Entropy of a four-state model with anisotropic exclusions on the square lattice

Each site of the infinite square lattice is in one of the states a, b, c, d. Neighbours along x may not form the pairs aa, bb, cc, cd or dd, and neighbours along y may not form the pairs bb or cd, in either order. All allowed configurations have weight 1. Bound κ = lim Z^(1/N), where Z sums these weights on a rectangle of N sites with free boundaries. The entropy per site is ln κ.

Bounds are rounded outwards (lower ones down, upper ones up). Gaps and percentages come from the printed numbers.

Let λₙ and μₙ be the growth factors of Z per row on an open strip and on a cylinder, with rows of n sites along y. Building Z column by column instead uses a matrix S that is symmetric, because the weights are mirror symmetric. Rayleigh's principle for S, with half of a strip as trial vector, gives κ^(n−m) ≥ λₙ/λₘ for odd m < n, and tr Sⁿ gives κⁿ ≤ μₙ for even n (Calkin–Wilf).

Each growth factor is the top eigenvalue of a transfer matrix T. Rows equivalent under spatial symmetry or exchanging c with d form one class, as do those joined by a slash, which continue alike. Entry (i, j) sums the weights of all rows of class j that can follow one of class i. Rows that are forbidden, or that nothing can follow, are left out.

Strip of 1, on a, b, c: T = [0 1 2; 1 0 2; 1 1 0] has the characteristic factor x² − x − 4, so λ₁ = (1 + √17)/2 ≈ 2.5616.
Strip of 2, on aa, ab, ac, bc, cc: T = [0 0 0 4 2; 0 1 2 2 2; 0 1 2 2 0; 1 1 2 2 0; 1 2 0 0 0] maps (29, 33, 27, 32, 17) to (162, 185, 151, 180, 95), so 162/29 ≤ λ₂ ≤ 180/32. Numerically, λ₂ ≈ 5.6072. Closing it changes nothing, so μ₂ = λ₂.
Strip of 3, on aaa, aab, aac, aba, abc, aca, acb, acc, bab, bac, bcb, bcc, cac/cad, cbc/cbd, ccc: T = [0 0 0 0 0 0 0 0 0 0 2 4 0 4 2; 0 0 0 0 2 0 2 2 0 0 0 2 0 4 2; 0 0 0 0 2 0 2 2 0 0 2 2 0 0 0; 0 0 0 0 0 0 0 0 1 4 2 4 4 0 2; 0 1 2 0 0 0 2 2 1 2 2 2 0 0 0; 0 0 0 0 0 0 0 0 1 4 0 0 4 4 0; 0 1 2 0 2 0 0 0 0 2 0 0 4 4 0; 0 1 2 0 2 0 0 0 1 2 0 0 0 0 0; 0 0 0 1 4 2 0 4 0 0 0 0 0 4 2; 0 0 0 1 2 2 2 2 0 0 0 2 0 0 0; 1 0 4 1 4 0 0 0 0 0 0 0 4 4 0; 1 1 2 1 2 0 0 0 0 2 0 0 0 0 0; 0 0 0 1 0 2 4 0 0 0 2 0 0 0 0; 1 2 0 0 0 2 4 0 1 0 2 0 0 0 0; 1 2 0 1 0 0 0 0 1 0 0 0 0 0 0] maps (35, 40, 32, 46, 43, 40, 46, 25, 49, 33, 56, 27, 34, 44, 17) to (430, 492, 394, 571, 527, 493, 568, 305, 608, 408, 693, 337, 422, 540, 210), so 305/25 ≤ λ₃ ≤ 337/27. Numerically, λ₃ ≈ 12.334.
Cylinder of 3, on aaa, aab, aac, abc, acc, bcc, ccc: T = [0 0 0 0 0 6 2; 0 0 0 4 2 4 2; 0 0 0 4 2 2 0; 0 1 2 4 2 2 0; 0 1 2 4 0 0 0; 1 2 2 4 0 0 0; 1 3 0 0 0 0 0] maps (21, 34, 25, 34, 23, 29, 13) to (200, 324, 240, 324, 220, 275, 123), so 123/13 ≤ μ₃ ≤ 240/25. Numerically, μ₃ ≈ 9.5334.
Cylinder of 4, on aaaa, aaab, aaac, aabc, aacc, abab, abac, abcb, abcc, acac/acad, acbc/acbd, accc, bcbc/bcbd, bccc, cccc: T = [0 0 0 0 0 0 0 0 0 0 0 0 8 8 2; 0 0 0 0 0 0 0 2 4 0 4 2 4 6 2; 0 0 0 0 0 0 0 2 4 0 4 2 4 2 0; 0 0 0 4 2 0 0 2 4 0 4 2 4 2 0; 0 0 0 4 2 0 0 4 4 0 0 0 0 0 0; 0 0 0 0 0 1 4 4 8 4 0 4 4 4 2; 0 0 0 0 0 1 4 2 4 4 4 2 0 2 0; 0 1 2 4 4 1 2 4 4 0 4 2 4 2 0; 0 1 2 4 2 1 2 2 4 0 0 0 0 0 0; 0 0 0 0 0 1 4 0 0 4 8 0 4 0 0; 0 1 2 4 0 0 2 2 0 4 8 0 4 0 0; 0 1 2 4 0 1 2 2 0 0 0 0 0 0 0; 1 2 4 8 0 1 0 4 0 4 8 0 4 0 0; 1 3 2 4 0 1 2 2 0 0 0 0 0 0 0; 1 4 0 0 0 2 0 0 0 0 0 0 0 0 0] maps (22, 26, 22, 28, 15, 36, 25, 39, 18, 30, 37, 14, 48, 17, 8) to (536, 636, 552, 694, 370, 888, 616, 958, 448, 744, 918, 346, 1186, 420, 198), so 536/22 ≤ μ₄ ≤ 552/22. Numerically, μ₄ ≈ 24.742.

Each eigenvalue lies between a Rayleigh quotient and the largest ratio (Tv)ᵢ/vᵢ of a positive vector (Collatz–Wielandt), and what follows uses those enclosures unrounded, or the exact values. The table takes the best m, and gives the least gap so far in ln κ over the entropy, Δ ≈ 0.791 per site. The time at n = 5 includes finding μ₅.
n | m | κ ≥ | κ ≤ | gap/Δ | time
2 | 1 | 2.1889 | 2.3680 | 9.9% | <0.01 s
3 | 1 | 2.1943 | – | 9.6% | <0.01 s
4 | 3 | 2.2006 | 2.2303 | 1.7% | <0.01 s
5 | 3 | 2.2009 | – | 1.7% | 0.02 s
6 | 5 | 2.2017 | 2.2134 | 0.67% | 0.08 s
7 | 5 | 2.2018 | – | 0.66% | 0.09 s
8 | 7 | 2.2021 | 2.2081 | 0.34% | 3 s
9 | 7 | 2.2021 | – | 0.34% | 3 s

Parity matters here: μ₃^(1/3) = 2.120 is below κ. Strips and cylinders with rows along x give 2.199 ≤ κ ≤ 2.235 up to n = 6.

Altogether 2.2021 ≤ κ ≤ 2.2081, so 0.7894 ≤ ln κ ≤ 0.7922. Averaging each interaction independently, like Pauling, gives κ ≈ 4 × 13/16 × 5/8 = 2.0313, whose logarithm lies 10% of Δ below the lower bound.